Ground-state phase diagram of the Ising model on the square-octagon lattice

The infinite square-octagon lattice consists of the integer points (x, y) with exactly one coordinate divisible by 3, with metric R² = x² + y². Each site has a spin σ = ±1, and H = Σ J σᵢσⱼ, counting each pair once, with couplings labelled by symmetry class.

class | R² | example | pairs per site
1 | 1 | (1,0) to (2,0) | 1/2
2 | 2 | (1,0) to (0,1) | 1
5 | 8 | (2,0) to (0,2) | 1
6 | 9 | (−2,0) to (1,0) | 1

Bound the ground-state energy per site, E₀, for all real J₁, J₂, J₅ and J₆.

With spatial averages C = ⟨σᵢσⱼ⟩, the energy per site is E = (1/2)J₁C₁ + J₂C₂ + J₅C₅ + J₆C₆. An inequality that holds in every state of a small cluster can be averaged over all the cluster's symmetry images. That makes it a linear constraint on these moments in any configuration, periodic or not. Below, a, b, c, … are the values on a cluster's sites, in order, and brackets give the classes of their pairs.

On the 4-site cluster a (2,0), b (1,0), c (0,1), d (0,2) [ab, cd in class 1; bc in 2; da in 5], one of a = b, b = c, c = d, d ≠ a must fail. Their failure rates obey 2(1 − C₁)/2 + (1 − C₂)/2 + (1 + C₅)/2 ≥ 1, or L₁ = 2 − 2C₁ − C₂ + C₅ ≥ 0.
On the 4-site cluster a (1,0), b (2,0), c (0,2), d (0,1) [ab, cd in 1; da in 2; bc in 5], one of a = b, b = c, c = d, d ≠ a must fail. Their failure rates obey 2(1 − C₁)/2 + (1 − C₅)/2 + (1 + C₂)/2 ≥ 1, or L₂ = 2 − 2C₁ + C₂ − C₅ ≥ 0.
On a (2,0), b (1,0), c (0,1), d (−1,0) [ab in 1; bc, cd in 2; da in 6], one of a = b, b = c, c = d, d ≠ a must fail. Their failure rates obey (1 − C₁)/2 + 2(1 − C₂)/2 + (1 + C₆)/2 ≥ 1, or L₃ = 2 − C₁ − 2C₂ + C₆ ≥ 0.
On a (1,0), b (2,0), c (0,2), d (−2,0) [ab in 1; bc, cd in 5; da in 6], one of a = b, b = c, c = d, d ≠ a must fail. Their failure rates obey (1 − C₁)/2 + 2(1 − C₅)/2 + (1 + C₆)/2 ≥ 1, or L₄ = 2 − C₁ − 2C₅ + C₆ ≥ 0.
On the sites of L₄, one of a = b, b ≠ c, c ≠ d, d ≠ a must fail. Their failure rates obey (1 − C₁)/2 + 2(1 + C₅)/2 + (1 + C₆)/2 ≥ 1, or L₅ = 2 − C₁ + 2C₅ + C₆ ≥ 0.
On a (1,0), b (2,0), c (−1,0), d (0,1) [ab in 1; cd, da in 2; bc in 6], one of a = b, b ≠ c, c ≠ d, d ≠ a must fail. Their failure rates obey (1 − C₁)/2 + (1 + C₆)/2 + 2(1 + C₂)/2 ≥ 1, or L₆ = 2 − C₁ + 2C₂ + C₆ ≥ 0.
On a (1,0), b (0,1), c (0,−2), d (−2,0) [ab in 2; cd in 5; bc, da in 6], one of a = b, b = c, c ≠ d, d = a must fail. Their failure rates obey (1 − C₂)/2 + 2(1 − C₆)/2 + (1 + C₅)/2 ≥ 1, or L₇ = 2 − C₂ + C₅ − 2C₆ ≥ 0.
On the sites of L₇, one of a = b, b ≠ c, c ≠ d, d ≠ a must fail. Their failure rates obey (1 − C₂)/2 + 2(1 + C₆)/2 + (1 + C₅)/2 ≥ 1, or L₈ = 2 − C₂ + C₅ + 2C₆ ≥ 0.
On a (−2,0), b (0,−2), c (0,1), d (1,0) [cd in 2; ab in 5; bc, da in 6], one of a = b, b = c, c ≠ d, d = a must fail. Their failure rates obey (1 − C₅)/2 + 2(1 − C₆)/2 + (1 + C₂)/2 ≥ 1, or L₉ = 2 + C₂ − C₅ − 2C₆ ≥ 0.
On the sites of L₉, one of a = b, b ≠ c, c ≠ d, d ≠ a must fail. Their failure rates obey (1 − C₅)/2 + 2(1 + C₆)/2 + (1 + C₂)/2 ≥ 1, or L₁₀ = 2 + C₂ − C₅ + 2C₆ ≥ 0.
On a (1,0), b (0,1), c (−1,0), d (2,0) [da in 1; ab, bc in 2; cd in 6], one of a = b, b = c, c = d, d ≠ a must fail. Their failure rates obey 2(1 − C₂)/2 + (1 − C₆)/2 + (1 + C₁)/2 ≥ 1, or L₁₁ = 2 + C₁ − 2C₂ − C₆ ≥ 0.
On a (0,2), b (−2,0), c (1,0), d (2,0) [cd in 1; ab, da in 5; bc in 6], one of a = b, b = c, c ≠ d, d = a must fail. Their failure rates obey 2(1 − C₅)/2 + (1 − C₆)/2 + (1 + C₁)/2 ≥ 1, or L₁₂ = 2 + C₁ − 2C₅ − C₆ ≥ 0.
On a (1,0), b (−2,0), c (0,2), d (2,0) [da in 1; bc, cd in 5; ab in 6], one of a = b, b ≠ c, c ≠ d, d ≠ a must fail. Their failure rates obey (1 − C₆)/2 + 2(1 + C₅)/2 + (1 + C₁)/2 ≥ 1, or L₁₃ = 2 + C₁ + 2C₅ − C₆ ≥ 0.
On a (−1,0), b (2,0), c (1,0), d (0,1) [bc in 1; cd, da in 2; ab in 6], one of a = b, b ≠ c, c ≠ d, d ≠ a must fail. Their failure rates obey (1 − C₆)/2 + (1 + C₁)/2 + 2(1 + C₂)/2 ≥ 1, or L₁₄ = 2 + C₁ + 2C₂ − C₆ ≥ 0.
On a (1,0), b (0,1), c (0,2), d (2,0) [bc, da in 1; ab in 2; cd in 5], one of a = b, b ≠ c, c ≠ d, d ≠ a must fail. Their failure rates obey (1 − C₂)/2 + 2(1 + C₁)/2 + (1 + C₅)/2 ≥ 1, or L₁₅ = 2 + 2C₁ − C₂ + C₅ ≥ 0.
On a (2,0), b (0,2), c (0,1), d (1,0) [bc, da in 1; cd in 2; ab in 5], one of a = b, b ≠ c, c ≠ d, d ≠ a must fail. Their failure rates obey (1 − C₅)/2 + 2(1 + C₁)/2 + (1 + C₂)/2 ≥ 1, or L₁₆ = 2 + 2C₁ + C₂ − C₅ ≥ 0.

These enclose a polytope with 8 vertices. As E is linear, its least value at a vertex bounds E₀ from below.

vertex | k with Lₖ = 0 | C₁ | C₂ | C₅ | C₆ | E
I | 1, 2, 3, 4, 7, 9, 11, 12 | 1 | 1 | 1 | 1 | (J₁ + 2J₂ + 2J₅ + 2J₆)/2
II | 1, 2, 5, 6, 7, 9, 13, 14 | 1 | −1 | −1 | 1 | (J₁ − 2J₂ − 2J₅ + 2J₆)/2
III | 7, 9, 11, 12, 13, 14, 15, 16 | −1 | 0 | 0 | 1 | (2J₆ − J₁)/2
IV | 1, 2, 3, 4, 5, 6, 8, 10 | 1 | 0 | 0 | −1 | (J₁ − 2J₆)/2
V | 1, 3, 5, 7, 8, 11, 13, 15 | 0 | 1 | −1 | 0 | J₂ − J₅
VI | 2, 4, 6, 9, 10, 12, 14, 16 | 0 | −1 | 1 | 0 | J₅ − J₂
VII | 3, 4, 8, 10, 11, 12, 15, 16 | −1 | 1 | 1 | −1 | (2J₂ + 2J₅ − J₁ − 2J₆)/2
VIII | 5, 6, 8, 10, 13, 14, 15, 16 | −1 | −1 | −1 | −1 | (−J₁ − 2J₂ − 2J₅ − 2J₆)/2

Periodic structures realize these:
I: σ = +1 everywhere.
II: σ = −1 only where x ≡ 0 mod 3 (4-site cell).
III: σ = −1 only where x − y ≡ 2 mod 3 (4-site cell).
IV: σ = −1 only where x − y ≡ 1, 2 mod 6 (8-site cell).
V: σ = −1 only where y ≡ 0, 1, 5 mod 6 (8-site cell).
VI: σ = −1 only where y ≡ 0 mod 2 (8-site cell).
VII: σ = −1 only where x + y ≡ 0 mod 2 (8-site cell).
VIII: σ = −1 only where 3x + y ≡ 0, 1, 5 mod 6 (8-site cell).

As all 8 are realized, the bound is always exact. A realized vertex is a ground state wherever no adjacent vertex (in brackets) is lower, for example:
VI: J₁ + 4J₂ + 2J₆ ≥ 0 (I), J₁ + 2J₆ ≥ 4J₅ (II), 2J₂ + 2J₆ ≥ J₁ + 2J₅ (III), J₁ + 2J₂ ≥ 2J₅ + 2J₆ (IV), 4J₂ ≥ J₁ + 2J₆ (VII), J₁ + 4J₅ + 2J₆ ≤ 0 (VIII).
VII: J₁ + 2J₆ ≥ 0 (I), 2J₆ ≥ J₂ + J₅ (III), J₁ ≥ J₂ + J₅ (IV), J₁ + 2J₆ ≥ 4J₅ (V), J₁ + 2J₆ ≥ 4J₂ (VI), J₂ + J₅ ≤ 0 (VIII).
VIII: J₁ + 2J₆ ≥ 0 (II), J₂ + J₅ + 2J₆ ≥ 0 (III), J₁ + J₂ + J₅ ≥ 0 (IV), J₁ + 4J₂ + 2J₆ ≥ 0 (V), J₁ + 4J₅ + 2J₆ ≥ 0 (VI), J₂ + J₅ ≥ 0 (VII).

The last table starts from the box in which each moment has its own range, and admits the Lₖ by cluster size. It counts the region's vertices and those that a structure realizes. The searches whose results were kept took 0.02 s, with candidate clusters and inequalities already listed.

inequalities | vertices | realized | relative volume
none | 16 | 4 | 3.00
up to 4 sites | 8 | 8 | 1.00